Three proposed lower bounds for one electron and charges 3/4 and 1/2 at R = 2.4

In atomic units and in the continuum, h = −∇²/2 − 3/(4r₁) − 1/(2r₂), with the centres fixed 2.4 apart. E is its lowest level.
Test these claims.
(a) The first atom has at least −9/32, and by Newton's theorem its cloud feels at most (1/2)/2.4 from the other centre, so E ≥ −9/32 − (1/2)/2.4.
(b) Each centre binds the electron by at most its own 1s energy, so E ≥ −9/32 − 1/8.
(c) By Teller's theorem the total energy, with the repulsion (3/8)/2.4, is at least that of the separated parts, so E ≥ −9/32 − (3/8)/2.4.

Final and intermediate bounds are rounded outwards (lower ones down, upper ones up), with their coefficients and those of P rounded in the safe direction. The gap comes from the printed bounds.

1. A bound that holds. Put ξ = (r₁ + r₂)/2.4, η = (r₂ − r₁)/2.4, x = (1 − η)/2 and ψ = (ξ + c)^σ·e^(βη − pξ)P(x), with σ = 3/(2p) − 1. Then hψ/ψ + 2p²/2.4² = (GP/P − f)/(2r₁r₂), where y = 1/(ξ + c),
f = σ[2pc + σ + 1 − 2(p(c² − 1) + cσ)y + (σ − 1)(c² − 1)y²] and GP = x(1 − x)(4(p² − β²)P + 4βP′ − P″) + (1 − 2x)((2β − 0.6)P − P′).
By Barta's inequality, P > 0 and GP ≥ P·max f prove that h is at least −2p²/R², with R the distance between the centres. P comes from the power series, and a polynomial is nonnegative on [0, 1] if its coefficients' running sums are.
At p = 1.22, σ = 3/2.44 − 1 ≈ 0.22951, and c = 0.9 gives f ≤ 0.787 + 0.012y + 0.034y² ≤ 0.803 for 0 < y ≤ 1/1.9.
With β = 0.5, P = 1 − 0.41x + 0.67x² + 0.06x³ + 0.2x⁴ has GP − 0.803P = 0.007 − 0.00117x + 0.053414x² − 0.010292x³ + 2.089704x⁴ − 1.066496x⁵ − 0.99072x⁶, with running sums 0.007, 0.00583, 0.059244, 0.048952, 2.138656, 1.07216, 0.08144.
So E ≥ −2·1.22²/2.4² = −3721/7200 ≥ −0.5169.

2. A trial state. Take e^(−1.1ξ)Y with Y = 1 + 0.4η + 0.3η². The volume element is (ξ² − η²)dξ dη. So for charges Z₁ and Z₂ and a decay rate w in ξ, ⟨h⟩ = 2⟨w²(ξ² − 1) + (1 − η²)Y′²/Y² − R(Z₁ + Z₂)ξ − R(Z₁ − Z₂)η⟩/(R²⟨ξ² − η²⟩), with separate averages over ξ and η. The weight e^(−2.2ξ) on ξ > 1 gives ⟨ξ⟩ = 16/11 and ⟨ξ²⟩ = 281/121. Also
Y² = 1 + 0.8η + 0.76η² + 0.24η³ + 0.09η⁴ and (1 − η²)Y′² = 0.16 + 0.48η + 0.2η² − 0.48η³ − 0.36η⁴.
The weight Y² has mean 1907/1500 on |η| < 1, and gives ⟨η⟩ = 472/1907, ⟨η²⟩ = 5231/13349 and ⟨(1 − η²)Y′²/Y²⟩ = 232/1907. So
⟨h⟩ ≈ 2(1.1²·1.32231 + 0.121657 − 3·1.45455 − 0.6·0.247509)/(2.4²(2.32231 − 0.391865)), and ⟨h⟩ ≤ −0.5019.

3. The claims.
(a) comes to −0.4896 (rounded down), and is false: the trial state lies at least 0.0123 below it. Newton's theorem needs a spherical cloud, and the electron can move towards the other centre.
(b) comes to −0.4063 (rounded down), and is false: the trial state lies at least 0.0956 below it. Each 1s energy uses the whole kinetic energy, and h has it only once.
(c) comes to −0.4375, and is false: the trial state lies at least 0.0644 below it. Teller's theorem is about the Thomas–Fermi functional, not the Schrödinger equation.

Result: −0.5169 ≤ E ≤ −0.5019. The gap is 3.0% of the trial state's total binding, 0.5019.